Temple's bound by hand for the lowest S level of charges −3, −1, +9 with masses 8, 1, ∞

Particles 1, 2 and 3 have charges −3, −1, +9 and masses 8, 1, ∞, and move in continuous space. With ħ = 1,
H = p₁²/16 + p₂²/2 − 27/r₁ − 9/r₂ + 3/r₁₂,
where r₁ and r₂ are measured from particle 3.
The S sector has L = 0 and even parity. Its continuum starts at E∞ = −2916, the 1s energy of the pair (1, 3). Enclose its lowest level E₁ with a single exponential, relative to the binding energy B = E∞ − E₁.

Bounds are rounded outwards (lower ones down, upper ones up). Gaps and the final percentages come from the printed numbers.

The next level. Removing the positive term 3/r₁₂ lowers the first levels to −2956.5 (1s1s), −2926.12… (1s2s) and −2920.5 (1s3s). On 1s1s and 1s2s, r₁₂ has the matrix D ≈ [0.1669, −0.06204; −0.06204, 0.6667], and by Cauchy–Schwarz 1/r₁₂ is at least the operator that is D⁻¹ on them and 0 elsewhere (Bazley's projection). Adding 3D⁻¹ to their energies gives [−2937.88, 1.73; 1.73, −2921.46], with eigenvalues −2938.06 and −2921.28. 1s3s and the higher states stay put, so, rounding down, E₂ ≥ −2921.3. With no level in between, (H − E₁)(H + 2921.3) ≥ 0, which is Temple's E₁ ≥ ⟨H⟩ − σ²/(−2921.3 − ⟨H⟩) for a state with ⟨H⟩ < −2921.3 and variance σ².

An uncorrelated function. Take φ = exp(−216r₁ − 6r₂), with θᵢ the angle at particle i:
Hφ/φ = −2934 − 3/r₂ + 3/r₁₂.
Here ⟨1/r₂⟩ = 6 and ⟨1/r₁₂⟩ ≈ 5.99135, so ⟨H⟩ ≈ −2934.00000 − 18.00000 + 17.97405 = −2934.02595, which rounds up to −2934.025. Also ⟨1/r₁₂²⟩ ≈ 71.3687, ⟨1/r₂²⟩ = 72 and ⟨1/(r₂r₁₂)⟩ = 94608/1369. The covariances of 1/r₂ and 1/r₁₂ are
[36.00, 33.16; 33.16, 35.47].
Weighted by the coefficients in Hφ/φ, the diagonal gives 324.00 + 319.23 and the cross terms −596.88, so σ² ≈ 46.4. Subtracting 46.4/12.725 gives −2937.68 ≤ E₁ ≤ −2934.025.

A correlated function. Take φ = exp(−216r₁ − 6r₂ + 0.1r₁₂):
Hφ/φ ≈ −2934.0056 − 3/r₂ + 2.8875/r₁₂ + 2.7 cos θ₁ + 0.6 cos θ₂.
Here ⟨1/r₂⟩ ≈ 5.9001, ⟨1/r₁₂⟩ ≈ 5.8916, ⟨cos θ₁⟩ ≈ 0.027739 and ⟨cos θ₂⟩ ≈ 0.99860, so ⟨H⟩ ≈ −2934.0056 − 17.7003 + 17.0120 + 0.0749 + 0.5992 = −2934.0198, which rounds up to −2934.019. The covariances of 1/r₂, 1/r₁₂, cos θ₁ and cos θ₂ are
[34.82, 32.11, 0.1486, −0.03434; 32.11, 34.31, −9.404e-4, −0.03386; 0.1486, −9.404e-4, 0.3332, −1.567e-4; −0.03434, −0.03386, −1.567e-4, 1.317e-4].
Weighted by the coefficients in Hφ/φ, the diagonal gives 313.4 + 286.1 + 2.4 + 0.00005 and the cross terms −558.7, so σ² ≈ 43.2. Subtracting 43.2/12.719 gives −2937.42 ≤ E₁ ≤ −2934.019.

For scale, a separate calculation with 111 Hylleraas terms gives −2934.02941 ≤ E₁ ≤ −2934.02844, whose upper end gives B ≈ 18.0. These are several choices of exp(−αr₁ − βr₂ + γr₁₂), some tuned on a coarse grid:
choice | α, β, γ | E₁ ≤ | σ² | E₁ ≥ | gap/B
hydrogenic | 216, 9, 0 | −2929.58 | 708.8 | −3015.2 | 4.8
tuned for ⟨H⟩ at γ = 0 | 216, 6, 0 | −2934.025 | 46.4 | −2937.68 | 0.20
tuned for Temple at γ = 0 | 216, 6, 0 | −2934.025 | 46.4 | −2937.68 | 0.20
tuned for ⟨H⟩ | 216, 6, 0 | −2934.025 | 46.4 | −2937.68 | 0.20
tuned for Temple | 216, 6, 0.1 | −2934.019 | 43.2 | −2937.42 | 0.19
exact cusps | 216, 9, 8/3 | −2933.54 | 1720 | −3075 | 7.9

One more term, ψ = (1 + t f) exp(−216r₁ − 6r₂ + 0.1r₁₂), with t chosen for the lower bound:
f | t | E₁ ≤ | σ² | E₁ ≥ | gap/B
r₂² | 3.2 | −2932.859 | 45.45 | −2936.80 | 0.22
The table leaves out f = r₁₂, r₁₂², r₁r₂ cos θ₃, (r₁ − r₂)², r₁r₂, r₁, r₂ and (r₁₂ − r₂), each of which removes under 3% of the lower bound's error. For f = r₂², in Lehmann's form, E₁ ≥ −2921.3 + ‖(H + 2921.3)ψ‖²/⟨ψ|H + 2921.3|ψ⟩ ≈ −2921.3 − (205.0 + 28.20t + 1.628t²)/(12.72 + 2.137t + 0.05605t²), which at t = 3.2 is at least −2936.80.

Measured from −2934.02844, that function's upper bound is 6.5% of B higher and its lower bound 15% lower, against 120% without repulsion. Bazley's small matrix itself gives E₁ ≥ −2938.1, which is 23% lower.